Order of two Bloch levels at Γ in a base-centred orthorhombic lattice with space group C222₁

A particle in the infinite continuum has H = −∇² + V, with

V = 2 C₁ + 1.5 C₂ + 1.5 C₃
C₁ = cos x cos y
C₂ = cos x sin y sin z
C₃ = sin x cos y cos z

The coordinates are the phases bᵢ·r of the conventional cell's reciprocal basis, so ∇² = ∂x² + 1.5∂y² + 2∂z², with energies in units of ħ²b₁²/2m. Reciprocal vectors G = (h, j, l) have integer entries with h + j even, and |G|² = h² + 1.5j² + 2l².

At Bloch vector k = (0, 0, 0), sector A is odd under (x, y, z) → (−x, −y, z + π) and (x, −y, −z). Sector B is odd under (−x, −y, z + π) and (−x, y, −z + π). Bound their lowest levels, E_A and E_B, and Δ = E_B − E_A.

Bounds are rounded outwards (lower ones down, upper ones up). Percentages and bounds on Δ come from the printed numbers.

Term by term V ≥ −(2×1 + 1.5×1 + 1.5×1) = −5, and subdividing the cell proves V ≥ v = −2.51.

Sector A has symmetrized waves of kinetic energy 2, 2.5, 4.5, …, of which eleven are needed.

function | kinetic energy t | mean square
f₁ = sin z | 2 | 1/2
f₂ = cos x sin y | 2.5 | 1/4
f₃ = cos x cos y sin z | 4.5 | 1/8
f₄ = cos 2x sin z | 6 | 1/4
f₅ = sin 2y | 6 | 1/2
f₆ = cos 2y sin z | 8 | 1/4
f₇ = cos 2x sin 2y | 10 | 1/4
f₈ = sin x cos y sin 2z | 10.5 | 1/8
f₉ = cos x sin y cos 2z | 10.5 | 1/8
f₁₀ = sin 2x sin 2y cos z | 12 | 1/8
f₁₁ = cos 2x cos 2y sin z | 12 | 1/8

C₁f₁ = f₃
C₂f₁ = (1/2) f₂ − (1/2) f₉
C₃f₁ = (1/2) f₈
Vf₁ = 0.75 f₂ + 2 f₃ + 0.75 f₈ − 0.75 f₉
C₁f₂ = (1/4) f₅ + (1/4) f₇
C₂f₂ = (1/4) f₁ + (1/4) f₄ − (1/4) f₆ − (1/4) f₁₁
C₃f₂ = (1/4) f₁₀
Vf₂ = 0.375 f₁ + 0.375 f₄ + 0.5 f₅ − 0.375 f₆ + 0.5 f₇ + 0.375 f₁₀ − 0.375 f₁₁

So f₁ has energy θ = 2, and squared couplings (after normalization) w₂ = 0.75²/2 = 0.28125, w₃ = 2²/4 = 1, w₈ = 0.75²/4 = 0.140625 and w₉ = 0.75²/4 = 0.140625. Orthogonal to f₁ and f₂, H ≥ t + v ≥ 4.5 − 2.51 = 1.99. So E = 0.86 is a lower bound if the Schur complement of H − E on f₁ and f₂ is nonnegative. Each other function lowers that by at most the product of its couplings over t + v − E, which leaves 1/2 × [[a, b], [b, c]], with
a = 1.14 − 1/1.13 − 0.28125/7.13 ≥ 0.215
c = 0.82 − 0.3203125/2.63 − 0.0703125/4.63 − 0.125/6.63 − 0.0703125/8.63 ≥ 0.656
b = 0.375
As a > 0 and ac ≥ b², E_A ≥ 0.86. From above, f₁ + u f₂ has energy (2 + 0.75 u + 1.25 u²)/(1 + 0.5 u²), and u = −0.9 gives E_A ≤ 1.67.

Sector B starts at t = 2, 2.5, 4, …, of which eleven are needed.

function | t | mean square
g₁ = cos z | 2 | 1/2
g₂ = sin x cos y | 2.5 | 1/4
g₃ = sin 2x | 4 | 1/2
g₄ = cos x cos y cos z | 4.5 | 1/8
g₅ = cos 2x cos z | 6 | 1/4
g₆ = cos 2y cos z | 8 | 1/4
g₇ = sin 2x cos 2y | 10 | 1/4
g₈ = cos x sin y sin 2z | 10.5 | 1/8
g₉ = sin x cos y cos 2z | 10.5 | 1/8
g₁₀ = cos 2x cos 2y cos z | 12 | 1/8
g₁₁ = sin 2x sin 2y sin z | 12 | 1/8

C₁g₁ = g₄
C₂g₁ = (1/2) g₈
C₃g₁ = (1/2) g₂ + (1/2) g₉
Vg₁ = 0.75 g₂ + 2 g₄ + 0.75 g₈ + 0.75 g₉
C₁g₂ = (1/4) g₃ + (1/4) g₇
C₂g₂ = (1/4) g₁₁
C₃g₂ = (1/4) g₁ − (1/4) g₅ + (1/4) g₆ − (1/4) g₁₀
Vg₂ = 0.375 g₁ + 0.5 g₃ − 0.375 g₅ + 0.375 g₆ + 0.5 g₇ − 0.375 g₁₀ + 0.375 g₁₁

Here θ = 2, and w₂ = 0.75²/2 = 0.28125, w₄ = 2²/4 = 1, w₈ = 0.75²/4 = 0.140625 and w₉ = 0.75²/4 = 0.140625. Keeping g₁ and g₂, with E = 0.79 below 4 − 2.51:
a = 1.21 − 1/1.2 − 0.28125/7.2 ≥ 0.337
c = 0.855 − 0.25/0.7 − 0.0703125/2.7 − 0.0703125/4.7 − 0.125/6.7 − 0.0703125/8.7 ≥ 0.43
b = 0.375
As a > 0 and ac ≥ b², E_B ≥ 0.79. From above, g₁ + u g₂ has energy (2 + 0.75 u + 1.25 u²)/(1 + 0.5 u²), and u = −0.9 gives E_B ≤ 1.67.

So far −0.88 ≤ Δ ≤ 0.81, which leaves the order open. Now let P project on a sector's n functions of least kinetic energy, listed above or not. Ritz's upper bound ignores the rest. Schur's lower bound keeps the couplings to them, but lowers V to −2.51 among them. Aronszajn's lowers W = V + 2.51 ≥ 0 to WP(PWP)⁻¹PW, and also bounds the second level, which Temple's inequality needs.

sector | n | Ritz (upper) | Schur | Aronszajn | Temple | (upper − best lower)/splitting | time
A | 1 | 2.00 | −0.18 | −0.04 | no bound | 8322% | 5 ms
A | 4 | 1.42 | 1.21 | 1.26 | 0.78 | 653% | 6 ms
A | 11 | 1.3158 | 1.3091 | 1.3095 | 1.2634 | 26% | 5 ms
A | 26 | 1.310515 | 1.310432 | 1.310433 | 1.309146 | 0.33% | 6 ms
A | 58 | 1.31044047 | 1.31044024 | 1.31044024 | 1.31043405 | 0.00094% | 11 ms
B | 1 | 2.00 | −0.18 | −0.04 | no bound | 8322% | 4 ms
B | 3 | 1.60 | 0.80 | 1.00 | −1.76 | 2448% | 5 ms
B | 7 | 1.325 | 1.274 | 1.276 | 1.001 | 200% | 4 ms
B | 16 | 1.2879 | 1.2855 | 1.2856 | 1.2631 | 9.4% | 6 ms
B | 38 | 1.285955 | 1.285923 | 1.285923 | 1.285337 | 0.13% | 8 ms
B | 86 | 1.28592628 | 1.28592625 | 1.28592624 | 1.28592552 | 0.00012% | 17 ms

Hence −0.02451422 ≤ Δ ≤ −0.02451396, and B is lower. Among all the levels at this k (uncertified), E_A is band 3 and E_B is band 2.

First-order perturbation theory gives Δ = 0, missing the splitting. Second order gives 2 − 0.28125/0.5 − 1/2.5 − 0.28125/8.5 ≈ 1.0044 for A, which is provably too low, by about 1248% of |Δ|. For B it gives 2 − 0.28125/0.5 − 1/2.5 − 0.28125/8.5 ≈ 1.0044, which is provably too low, by about 1148% of |Δ|.

Against E_A ≈ 1.31044, at n = 11 the Ritz value, 1.31575, is 0.00531 too high and the Schur bound, 1.30917, is 0.00127 too low. The omitted part of the state has mean kinetic energy 13 and mean potential −0.4 (uncertified), where the bound assumes −2.51. Giving every omitted function the least of their kinetic energies, 12, makes the Schur bound 1.30786, which multiplies its error by 2.0. Using the floor −5 instead makes the Schur bound 1.30671, which multiplies its error by 2.9.